Weighted clusters for a Kitaev–Γ-type model on a 1/4-depleted diamond lattice, K = (−1, −1, −1, −1), Γ = −0.3

Spins 1/2 with Pauli matrices σ = (X, Y, Z) sit on an infinite diamond lattice with 1/4 of its sites removed. Its 3D cell has six sites (A1 to A4, B1, B2), and B2(0,0,−1) is B2 shifted by (0,0,−1) cells. Each cell's nine bonds form four symmetry classes:
class 1, K₁ = −1: x-bond A1–A2; y-bond A3–A4 (making dimers)
class 2, K₂ = −1: z-bond B1–B2 (making dimers)
class 3, K₃ = −1: x-bonds A3–B1, A4–B2(0,0,−1); y-bonds A1–B1, A2–B2(0,0,−1) (making three-site paths)
class 4, K₄ = −1: z-bonds A1–A4(0,1,0), A2–A3(1,0,0) (making dimers)
H = Σ K σᵞᵢσᵞⱼ + Γ Σ (σᵅᵢσᵝⱼ + σᵝᵢσᵅⱼ) counts each bond once, with Γ = −0.3. Here γ is the bond's own axis, and α and β are the other two. Bound the ground-state energy per site, e.

Bounds are rounded outwards (lower ones down, upper ones up). Gaps and percentages come from the printed numbers.

Let k₁, k₂, k₃, k₄ be the means of ⟨σᵞσᵞ⟩ over each class and g₁, g₂, g₃, g₄ those of ⟨σᵅσᵝ + σᵝσᵅ⟩ over each class. Then e = −(1/3)k₁ − (1/6)k₂ − (2/3)k₃ − (1/3)k₄ − 0.1 g₁ − 0.05 g₂ − 0.2 g₃ − 0.1 g₄. A symmetry that permutes the bonds' axes permutes X, Y and Z with them, by a rotation that includes time reversal if the permutation is odd. One bond is diagonal in Bell states, with levels 1, 1, −0.4, −1.6. Term by term, e ≥ −(3/2) × 1.6 = −2.4000.

Any state bounds e from above. These repeat a unit along the given cell vectors, perhaps with commuting or disjoint gates on top, so that interval arithmetic can evaluate them on the infinite lattice.
optimized unit | repeated by | e ≤
six unentangled spins | (1,0,0) (0,1,0) (0,0,1) | −0.8 + 10⁻⁶
six spins with 9 commuting gates exp(−iθSᶻSᶻ), one a bond, in local axes | (1,0,0) (0,1,0) (0,0,1) | −1.1135
one 12-site cluster | (1,0,1) (1,−1,0) (0,1,−1) | −1.0753
one 12-site cluster joined by three 4-site gates | (1,0,1) (1,−1,0) (0,1,−1) | −1.1503

For Anderson's cluster bound, spread one cell's total couplings, −2 for k₁, −1 for k₂, −4 for k₃, −2 for k₄, −0.6 for g₁, −0.3 for g₂, −1.2 for g₃ and −0.6 for g₄, over the matching terms in a cluster, to make an operator W. Averaged over its symmetry copies, ⟨W⟩ = 6e in the ground state, so e ≥ λ/6 for its lowest eigenvalue λ. The weights can be tuned, and other terms added with weights that cancel over equivalent places, since neither changes that average. These are four of 20 clusters tried with tuned weights, each the best trade-off of bound and simplicity in its size range, except II, picked as a weaker contrast:
I, A1 with its three neighbours and three further sites: A1, A2, A4(0,1,0), B1, A3, A3(1,0,0), B2
II, a class-3 bond with its four neighbours and one further site: A3, B1, A1, A2(−1,0,0), A4, B2, A4(0,0,1)
III, A1 with its three neighbours and five further sites: A1, A2, A4(0,1,0), B1, A3, A3(0,1,0), A3(1,0,0), B2(0,0,−1), B2
IV, a class-1 bond with its four neighbours and four further sites: A1, A2, A3(1,0,0), A4(0,1,0), B1, B2(0,0,−1), A3, A4, B2, B1(0,0,−1)

The table has certified lower bounds on e, with the number of free weights in brackets. The gap is from a row's best bound to the best trial state's energy, relative to that energy's magnitude, 1.1503.
cluster | sites | bonds by class | equal weights | tuned weights | added pair terms | gap | seconds
I | 7 | 1+1+2+2 | −1.3922 | −1.3229 (4) | −1.2959 (58) | 13% | 2
II | 7 | 1+1+3+1 | −1.5067 | −1.3282 (4) | −1.3119 (61) | 14% | 2
III | 9 | 2+1+3+2 | −1.3663 | −1.2814 (8) | not run | 11% | 0.9
IV | 10 | 2+2+4+2 | −1.3552 | −1.2845 (4) | not run | 12% | 1
On III, tuned weights close 39% of the gap from −1.3663. The 9 sites of III beat the 10 of IV by 0.0031.

Number the sites of III from 1 to 9. Each row's terms share its weight evenly.
for | terms | equal weight | mean in a ground state of that W | tuned weight
k₁ | 1–2 | −1 | 0.391 | −1.79
k₁ | 3–6 | −1 | 0.831 | −0.21
k₂ | 4–9 | −1 | 0.549 | −1
k₃ | 1–4 | −4/3 | 0.436 | −2.33
k₃ | 2–8 | −4/3 | 0.742 | −0.71
k₃ | 4–5 | −4/3 | 0.696 | −0.96
k₄ | 1–3 | −1 | 0.494 | −1.14
k₄ | 2–7 | −1 | 0.499 | −0.86
g₁ | 1–2 | −0.3 | 0.519 | −0.5
g₁ | 3–6 | −0.3 | 1.586 | −0.1
g₂ | 4–9 | −0.3 | 0.795 | −0.3
g₃ | 1–4 | −0.4 | 1.060 | −0.63
g₃ | 2–8 | −0.4 | 1.393 | −0.22
g₃ | 4–5 | −0.4 | 1.257 | −0.35
g₄ | 1–3 | −0.3 | 0.810 | −0.43
g₄ | 2–7 | −0.3 | 1.130 | −0.17
Equal weights let k₃ be 0.436 on 1–4 but 0.742 on the equivalent 2–8. Tuning gives these two terms the weights −2.3 and −0.71, and both means become 0.566 in a mixture of the tuned W's lowest states. With these rounded weights, interval Cholesky factorization proves W ≥ −7.6888, so e ≥ −1.2815. The table's −1.2814 comes from a separate certificate, with the weights tuned to seven decimals.

The best lower bound is the table's entry for III with tuned weights, whose certificate isn't printed. So −1.2814 ≤ e ≤ −1.1503, which is 0.3503 to 0.4814 below the unentangled state's −0.8. Diagonalizing 12 sites with periods (1,1,0) (1,−1,1) (0,0,1) gives an uncertified −1.2503.
uncertified mean | optimum of cluster III | best trial state | difference × coefficient in e
k₁ | 0.5030 | 0.4168 | 0.0287
k₂ | 0.5492 | 0.4034 | 0.0243
k₃ | 0.5663 | 0.5316 | 0.0231
k₄ | 0.5722 | 0.5092 | 0.0210
g₁ | 0.8529 | 1.1222 | −0.0269
g₂ | 0.9676 | 1.0806 | −0.0057
g₃ | 1.0434 | 0.8660 | 0.0355
g₄ | 1.1154 | 0.8060 | 0.0309
The last column adds up to 0.1309, which differs from cluster III's gap of 0.1311 owing to rounding.

Retuning cluster I, without added terms, at other values of Γ gives these bounds, beside some of its uncertified means:
Γ | e ≥ | g₁ | g₂ | g₃ | g₄
−0.9 | −2.2939 | 1.10 | 1.02 | 1.12 | 1.07
−0.7 | −1.9676 | 1.09 | 1.02 | 1.11 | 1.06
−0.5 | −1.6435 | 1.07 | 1.01 | 1.10 | 1.06
−0.1 | −1.0107 | 0.92 | 1.03 | 1.01 | 1.09
0.1 | −1.0107 | −0.92 | −1.03 | −1.01 | −1.09
0.5 | −1.6435 | −1.07 | −1.01 | −1.10 | −1.06
Used as a trial state at another Γ, the original ground state has energy e + ((1/3)g₁ + (1/6)g₂ + (2/3)g₃ + (1/3)g₄)(Γ + 0.3), which can't be below that row's bound. Since e ≤ −1.1503, Γ = −0.1 gives (1/3)g₁ + (1/6)g₂ + (2/3)g₃ + (1/3)g₄ ≥ (−1.0107 + 1.1503)/0.2 ≥ 0.698 and Γ = −0.9 gives (1/3)g₁ + (1/6)g₂ + (2/3)g₃ + (1/3)g₄ ≤ (−2.2939 + 1.1503)/(−0.6) ≤ 1.906.